Whole electrons as constraints: HSiSi as the Si1–Si2 bond stretches, (7e, 7o)

The model geometry is linear, with these bond lengths in Å: Si1–Si2 2.13; Si2–H 1.50. From there Si1–Si2 is set to r = 2.13, 4.3, 5.3 and 6.8 Å, the pieces moving rigidly. At each point H is the Coulomb Hamiltonian of 7 electrons in the 7 active orbitals of a ²B₂ CASSCF/cc-pVDZ solution, with 11 inner orbitals (7 a₁, 2 b₁, 2 b₂) kept full. This finite model is defined by its integrals in double precision, and its lower bounds say nothing about the continuum.

The active orbitals are rotated to diagonalize their Löwdin population on one side of the bond, A (Si1), assigned to A if that exceeds ½, and made natural within each side. At 6.8 Å, A has orbitals 1, 2, 3 and 4 of these (C2v labels):
1 (a₁): Si1 3sσ
2 (b₁): Si1 3pπ
3 (b₂): Si1 3pπ
4 (a₁): Si1 3p
5 (a₁): σ on Si2; Si2 3s 73%, Si2 3p 25%
6 (b₁): Si2 3pπ
7 (b₂): Si2 3pπ

E(r) is H's lowest doublet eigenvalue, in millihartree (mEh) from −578.383 hartree, and the stretching energy is E(6.8 Å) − E(2.13 Å). Do the density-matrix lower bounds share out fractions of an electron, and what does it buy to forbid that?

Energy bounds are rounded outwards (lower ones down, upper ones up). The gaps and percentages that follow come from the printed numbers.

⟨H⟩ is linear in the one- and two-electron density matrices (the moments), so its minimum under conditions that every state obeys is a lower bound, here certified in interval arithmetic. The minimizing moments are called the optimum. With annihilators a, occupations n = a†a and their total N, ⟨B†B⟩ ≥ 0 for any linear combination B of monomials aa (D), a†a† (Q) or a†a (G). For aaa (T1) or a†aa (T2), the three-electron terms cancel in ⟨B†B + BB†⟩ ≥ 0. With S_z = S = 1/2, the sum rules are ⟨X(N↑ − 4)⟩ = ⟨X(N↓ − 3)⟩ = ⟨XS₊⟩ = 0 for X = 1 or a†a.

A count K, meaning a sum of occupations with integer coefficients, has integer eigenvalues, so ⟨(K − j)(K − j − 1)⟩ ≥ 0 for every whole j. This cut is linear in the moments. It says that if ⟨K⟩ has the fractional part f, then K's variance is at least f(1 − f), where G only asks for 0.

Full CI gives a numerically exact trial state Ψ, and a stretching energy of 80.159 mEh. Each lower bound below is followed by its gap to the trial energy, as a share of that. N_A counts the active electrons on A, and is listed by its mean and variance (rounded and uncertified).
r | E ≤ | N_A in Ψ | E ≥ by DQG | its N_A | E ≥ by DQG+T1+T2 | its N_A
2.13 Å | 0.412 | 4.196, 0.676 | −19.03 (24%) | 4.160, 0.592 | −0.482 (1.1%) | 4.195, 0.666
4.3 Å | 79.417 | 4.004, 0.007 | 71.28 (10%) | 4.003, 0.009 | 79.382 (0.044%) | 4.004, 0.007
5.3 Å | 80.277 | 4.000, 0.000 | 72.89 (9.2%) | 4.000, 0.001 | 80.269 (0.010%) | 4.000, 0.000
6.8 Å | 80.571 | 4.000, 0.000 | 73.27 (9.1%) | 4.000, 0.000 | 80.567 (0.0050%) | 4.000, 0.000
At 6.8 Å neither optimum clearly breaks the cut for N_A, but other counts can still be too sharp.

At 6.8 Å, Ψ has the leading weights |2110210⟩ 0.944, |2110012⟩ 0.032, |0112210⟩ 0.015, |1111210⟩ 0.0090 (digits are occupations), and the mean occupations 1.96, 1.00, 1.00, 0.04, 1.94, 1.00, 0.06. The DQG optimum has 1.94, 1.00, 1.00, 0.06, 1.91, 1.00, 0.09. A search over coefficients 0 and ±1 now adds, at first one at a time, cuts that are violated by over 0.001 (n with no arrow counts both spins). Each line describes the optimum under the cuts above it, only the first few are shown, and a sum marked ≈ was taken before rounding. From DQG, each line's cut is the best of up to six tried.

From DQG, where E ≥ 73.27:
K = n₅↑ + n₆↓ + n₇↑ − n₁↑ − n₄↑ has the mean 0.958 + 0.674 + 0.044 − 0.971 − 0.035 ≈ 0.669 and, from its terms' variances and covariances, the variance 0.040 + 0.220 + 0.042 + 0.028 + 0.034 + 2(−0.001 − 0.040 − 0.009 + 0.011 − 0.016 − 0.019 + 0.008 + 0.013 − 0.015 − 0.028) ≈ 0.171, below 0.669×0.331 = 0.221 (in Ψ, 0.660 and 0.224). Imposing ⟨K(K − 1)⟩ ≥ 0 gives E ≥ 73.67, with 5.5% of the gap closed.
K = n₁ + n₄ + n₅↑ + n₆↓ + n₇↑ − n₅↓ − n₇↓ has the mean 2.676 and the variance 0.163, below 0.676×0.324 = 0.219 (in Ψ, 2.667 and 0.222). Imposing ⟨(K − 2)(K − 3)⟩ ≥ 0 gives E ≥ 73.89, with 8.5% of the gap closed so far.
K = n₂ + n₃ − n₅↓ − n₆↑ − n₇↓ has the mean 0.666 and the variance 0.199, below 0.666×0.334 = 0.222 (in Ψ, 0.667 and 0.222). Imposing ⟨K(K − 1)⟩ ≥ 0 gives E ≥ 73.92, with 8.9% of the gap closed so far.
K = n₁↓ + n₃ + n₄↓ + n₇↓ − n₂ has the mean 1.037 and the variance 0.008, below 0.037×0.963 = 0.036 (in Ψ, 1.026 and 0.037). Imposing ⟨(K − 1)(K − 2)⟩ ≥ 0 gains next to nothing.
K = n₂↓ + n₃↓ − n₄↑ − n₆↑ has the mean −0.026 and the variance 0.012, below 0.974×0.026 = 0.025 (in Ψ, −0.017 and 0.017). Imposing ⟨K(K + 1)⟩ ≥ 0 gives E ≥ 73.98, with 9.7% of the gap closed so far.

At 4.3 Å, the orbitals are 1 [Si1 3sσ, a₁], 2 [Si1 3pπ, b₁], 3 [Si1 3pπ, b₂], 4 [Si1 3p, a₁], 5 [σ on Si2, a₁], 6 [Si2 3pπ, b₁] and 7 [Si2 3pπ, b₂], with the first 4 on A. Ψ has the leading weights |2110210⟩ 0.938, |2110012⟩ 0.031, |0112210⟩ 0.015, |1111210⟩ 0.0089, and the mean occupations 1.96, 1.00, 1.00, 0.04, 1.93, 1.00, 0.06. The DQG optimum has 1.94, 1.00, 1.00, 0.07, 1.91, 1.00, 0.09.

From DQG, where E ≥ 71.28:
K = n₁↓ + n₅↑ + n₆↓ + n₇↑ − n₁↑ has the mean 0.965 + 0.955 + 0.671 + 0.045 − 0.971 ≈ 1.665 and, from its terms' variances and covariances, the variance 0.033 + 0.043 + 0.221 + 0.043 + 0.029 + 2(0.022 + 0.008 − 0.027 − 0.028 − 0.001 − 0.040 − 0.016 − 0.015 − 0.019 + 0.021) ≈ 0.180, below 0.665×0.335 = 0.223 (in Ψ, 1.658 and 0.231). Imposing ⟨(K − 1)(K − 2)⟩ ≥ 0 gives E ≥ 71.63, with 4.3% of the gap closed.
K = n₅↓ + n₆↑ + n₇↓ has the mean 1.333 and the variance 0.206, below 0.333×0.667 = 0.222 (in Ψ, 1.332 and 0.224). Imposing ⟨(K − 1)(K − 2)⟩ ≥ 0 gives E ≥ 71.74, with 5.7% of the gap closed so far.

The lower bounds after up to 108 such cuts each (at most 12 a round), with the share of each gap that the cut for N_A alone closes, and that all of them close (– if the search found none violated by over 0.001 at the start, or there was no gap):
r | DQG and cuts | N_A alone | all cuts | DQG+T1+T2 and cuts | N_A alone | all cuts
2.13 Å | −18.92 (24%) | – | 0.6% | −0.482 (1.1%) | – | –
4.3 Å | 71.97 (9.3%) | – | 8.5% | 79.382 (0.044%) | – | –
5.3 Å | 73.81 (8.1%) | – | 12% | 80.269 (0.010%) | – | –
6.8 Å | 74.24 (7.9%) | – | 13% | 80.567 (0.0050%) | – | –

At 6.8 Å, DQG with cuts (26 s, the whole search included) is still looser than DQG+T1+T2 without (4.8 s). In this orbital space the stretching energy is at least 73.27 − 0.412 = 72.858 mEh by DQG, and at least 80.567 − 0.412 = 80.155 by DQG+T1+T2.